Valence bonds for a Heisenberg magnet on a graph of six sites and seven bonds

Site i has spin sᵢ and spin vector Sᵢ (ħ = 1). Enclose the lowest level E₀ of total spin 0, for
  (a) H = 4S₁·S₂ + 3S₁·S₃ + 3S₂·S₄ + 3S₃·S₅ + 3S₃·S₆ + 3S₄·S₅ + 3S₄·S₆, with all spins 1/2
  (b) H = S₁·S₂ + S₁·S₃ + S₂·S₄ + 2S₃·S₅ + 2S₃·S₆ + 2S₄·S₅ + 2S₄·S₆, with all spins 1/2
  (c) H = 2S₁·S₂ + S₁·S₃ + S₂·S₄ + S₃·S₅ + S₃·S₆ + S₄·S₅ + S₄·S₆, with all spins 1/2

(a) Let (i j) be the singlet ↑ᵢ↓ⱼ − ↓ᵢ↑ⱼ. A basis is a = (1 2)(3 4)(5 6), b = (1 6)(2 3)(4 5), c = (1 2)(3 6)(4 5), d = (1 4)(2 3)(5 6), e = (1 6)(2 5)(3 4). The operator Tᵢⱼ = ½ − 2Sᵢ·Sⱼ is 1 minus the swap, and crossed bonds reduce by (1 3)(2 4) = (1 2)(3 4) + (1 4)(2 3). It turns a, b, c, d, e into
  T₁₂: 2a, −c, 2c, −a, −a
  T₁₃: a + d, b + c, b + c, a + d, −a − b − c − d
  T₂₄: a + d, b + e, −a − b − d − e, a + d, b + e
  T₃₅: a + c, b + e, a + c, −a − b − c − e, b + e
  T₃₆: −c, −c, 2c, a + b + c + d + e, a + b + c + d + e
  T₄₅: −c, 2b, 2c, −b, −b
  T₄₆: a + c, b + d, a + c, b + d, −a − b − c − d
Here H = 11/2 + K/2 with K = −4T₁₂ − 3T₁₃ − 3T₂₄ − 3T₃₅ − 3T₃₆ − 3T₄₅ − 3T₄₆, and
  Ka = −20a − 6d
  Kb = −18b + 4c − 3d − 6e
  Kc = −3a − 29c + 3d + 3e
  Kd = −2a − 12d
  Ke = 7a + 3c + 3d − 9e

The characteristic polynomial is x⁵ + 88x⁴ + 2956x³ + 47256x² + 358560x + 1034208 = (x + 18)(x² + 32x + 228)(x² + 38x + 252). The factor x² + 38x + 252 first vanishes at −19 − √109 ≈ −29.44 and x² + 32x + 228 first vanishes at −16 − 2√7 ≈ −21.29. The lowest root is −19 − √109 ≈ −29.4403. Hence E₀ = −4 − √109/2 ≈ −9.2202. The best single pairing, (1 2)(3 5)(4 6), has −15/2, so resonance supplies about 19% of E₀.

(b) Here H = 11/4 + K/2 with K = −T₁₂ − T₁₃ − T₂₄ − 2T₃₅ − 2T₃₆ − 2T₄₅ − 2T₄₆, and
  Ka = −8a − 2d
  Kb = −10b + 2c − 2d − 3e
  Kc = −3a − 15c + d + e
  Kd = −a − 6d
  Ke = 2a + c + d − 5e

The characteristic polynomial is x⁵ + 44x⁴ + 740x³ + 5956x² + 22964x + 34040 = (x + 10)(x² + 14x + 46)(x² + 20x + 74). The factor x² + 20x + 74 first vanishes at −10 − √26 ≈ −15.10 and x² + 14x + 46 first vanishes at −7 − √3 ≈ −8.73. The lowest root is −10 − √26 ≈ −15.0990. Hence E₀ = −9/4 − √26/2 ≈ −4.7995. The best single pairing, (1 2)(3 6)(4 5), has −15/4, so resonance supplies about 22% of E₀.

(c) Here H = 2 + K/2 with K = −2T₁₂ − T₁₃ − T₂₄ − T₃₅ − T₃₆ − T₄₅ − T₄₆, and
  Ka = −8a − 2d
  Kb = −6b + 2c − d − 2e
  Kc = −a − 11c + d + e
  Kd = −4d
  Ke = 3a + c + d − 3e

The characteristic polynomial is x⁵ + 32x⁴ + 388x³ + 2224x² + 6016x + 6144 = (x + 4)(x + 6)(x + 8)(x² + 14x + 32). The lowest root is −7 − √17 ≈ −11.1231. Hence E₀ = −3/2 − √17/2 ≈ −3.5616. The best single pairing, (1 2)(3 5)(4 6), has −3, so resonance supplies about 16% of E₀.